Ground-space overlaps and the gap of a qutrit chain with a matrix-product ground state

On an infinite chain with the states |0⟩, |1⟩, |2⟩, Ω has amplitudes ⋯A(s₁)A(s₂)⋯, where
A(0) = [[1,1], [1,2]]
A(1) = [[1,1], [−1,1]]
A(2) = [[0,2], [1,−1]]
In H = Σhᵢ, each h projects 2 adjacent sites on the kernel of their density matrix in Ω. Bound the bulk gap Δ.

All bounds are rounded outwards (lower ones down, upper ones up). Percentages come from the printed bounds.

The entries of A(s₁)A(s₂) give the 2-site states that occur in Ω:
(1,1): 2|00⟩ + |02⟩ + 2|10⟩ + |12⟩ + 2|20⟩ − 2|21⟩ + 2|22⟩
(1,2): 3|00⟩ + 2|01⟩ + |02⟩ + 3|10⟩ + 2|11⟩ + |12⟩ + 4|20⟩ + 2|21⟩ − 2|22⟩
(2,1): 3|00⟩ − |01⟩ + 2|02⟩ − 2|11⟩ + |12⟩ + 2|21⟩ − |22⟩
(2,2): 5|00⟩ + 3|01⟩ + |10⟩ − 3|12⟩ − |20⟩ + 3|22⟩
They span 4 of 9 dimensions. Products of length 2 span all 2×2 matrices and 3 sites have exactly 4 zero-energy states. So on any longer stretch those differ only by their end indices, and Ω is the infinite chain's only one.

Lower bounds. Let εₘ be the least nonzero level of m consecutive terms with open ends. Terms more than 1 apart commute, so their products are ≥ 0, and ‖h‖ ≤ 1. Squaring the block and adding its translates, as Knabe did, then gives Δ ≥ (mεₘ − 1)/(m − 1), which no length below makes positive. Gosset and Mozgunov's weights j(m + 1 − j) on the terms give (35/32)(ε₅ − 1/7) at m = 5. A semidefinite program also finds a γ for which H² − γH splits into positive m-term pieces and positive distant products, so Δ ≥ γ.
m | largest matrix | εₘ ≥ | Gosset–Mozgunov | unknowns in the program | γ | seconds
2 | 27 | 0.3406 | none | 15 | 0.0805 | 0.02
3 | 81 | 0.2316 | none | 276 | 0.118 | 0.1
4 | 243 | 0.1851 | none | 3003 | 0.1264 | 10
5 | 729 | 0.1630 | 0.0220 | – | not run | 0.7

The transfer map E(X) = ΣA(s)XA(s)ᵀ is [[2,2,2,6], [0,3,2,1], [0,2,3,1], [3,0,0,6]] on X₁₁,X₁₂,X₂₁,X₂₂. From (x − 1)(x − 9)(x² − 4x − 2) = 0 its top eigenvalue is λ = 9, with left eigenvector L = [[6,3], [3,14]] and right R = [[4,1], [1,4]]. The next in modulus is 4.45, so the correlation length is 1.42.

Inner products of n-site ground states are entries of Eⁿ:
E²: [[22,14,14,52], [3,13,12,11], [3,12,13,11], [24,6,6,54]]
E³: [[200,114,114,472], [39,69,68,109], [39,68,69,109], [210,78,78,480]]
E⁴: [[1816,970,970,4260], [405,421,420,1025], [405,420,421,1025], [1860,810,810,4296]]
E⁵: [[16412,8482,8482,38396], [3885,2913,2912,9421], [3885,2912,2913,9421], [16608,7770,7770,38556]]
They fix δ = ‖G_XY G_YZ − G_XYZ‖, where G projects on the zero-energy states of adjacent stretches X, Y, Z. Following Fannes, Nachtergaele and Werner, cover the chain by blocks XY of m terms, s = |X| = |Z| sites apart. Each is at least εₘ(1 − G), and those projectors add up to an operator with gap at least 1 − 2δ. Averaging over the s placements gives Δ ≥ (s/m)εₘ(1 − 2δ):
2+1+2 sites: δ ≤ 0.703, no bound
2+2+2 sites: δ ≤ 0.359, Δ ≥ (2/3)·0.2316·0.282 ≥ 0.0435
3+2+3 sites: δ ≤ 0.35, Δ ≥ (3/4)·0.1851·0.3 ≥ 0.0416
3+3+3 sites: δ ≤ 0.18, Δ ≥ (3/5)·0.1630·0.64 ≥ 0.0625
Nachtergaele's martingale method instead sorts an excitation by the leftmost site Z at which it leaves the ground space. If YZ has n sites and m terms, X is infinite and δ√n < 1, then Δ ≥ εₘ(1 − δ√n)²/m:
∞+2+1 sites: δ ≤ 0.344, δ√3 ≤ 0.596, Δ ≥ 0.3406·0.404²/2 ≥ 0.0277
∞+3+1 sites: δ ≤ 0.178, δ√4 ≤ 0.356, Δ ≥ 0.2316·0.644²/3 ≥ 0.0320
∞+4+1 sites: δ ≤ 0.0895, δ√5 ≤ 0.201, Δ ≥ 0.1851·0.799²/4 ≥ 0.0295
∞+5+1 sites: δ ≤ 0.0448, δ√6 ≤ 0.11, Δ ≥ 0.1630·0.89²/5 ≥ 0.0258

One site has density matrix [[162,49,24], [49,48,−2], [24,−2,48]]/258. A single mode Σₓe^(ikx)(Oₓ − ⟨O⟩)Ω is orthogonal to Ω, so Δ is at most its energy f/S, where f and S are the Fourier sums over all x of ⟨O₀†HOₓ⟩ and of the connected Cₓ = ⟨O₀†Oₓ⟩. Cₓ and S come from unrounded values:
O | ⟨O⟩ | C₀, C₁, C₂ | f | k | S | Δ ≤
|0⟩⟨0| | 27/43 | 432/1849, 0.0832, 0.0398 | 0.2402 + 0.06072 cos k | 0 | 0.5577 | 0.540
|0⟩⟨1| | 49/258 | 0.150, 0.0269, −0.00192 | 0.174 + 0.0415 cos k | π/3 | 0.185 | 1.06
|0⟩⟨2| | 4/43 | 328/1849, 0.0213, 0.0174 | 0.223 − 0.00928 cos k | 0 | 0.298 | 0.718
|1⟩⟨0| | 49/258 | 0.592, 0.0269, −0.00192 | 0.634 − 0.0767 cos k | 0 | 0.628 | 0.888
|1⟩⟨1| | 8/43 | 280/1849, 0.00788, 0.00373 | 0.206 − 0.0173 cos k | 0 | 0.182 | 1.04
|1⟩⟨2| | −1/129 | 0.186, −0.00207, 0.00543 | 0.211 − 0.0367 cos k | 0 | 0.202 | 0.863
|2⟩⟨0| | 4/43 | 0.619, 0.0213, 0.0174 | 0.7814 − 0.08744 cos k | 0 | 0.7398 | 0.939
|2⟩⟨1| | −1/129 | 0.186, −0.00207, 0.00543 | 0.192 − 0.0299 cos k | 0 | 0.202 | 0.803
|2⟩⟨2| | 8/43 | 280/1849, 0.0337, 0.0162 | 0.1736 + 0.01608 cos k | 0 | 0.2829 | 0.671
Optimizing a plane wave of one tensor that replaces the A's on 1, 2, 3, 4, 5 sites (8, 24, 72, 216, 648 parameters, 2 s) gives Δ ≤ 0.1352, 0.1336, 0.1332, 0.1331, 0.1330 at k = 0.

So 0.1264 ≤ Δ ≤ 0.1330, a width of 5.0% of the upper bound. Overlapping blocks reach 47% of the upper bound, and the martingale method 24%.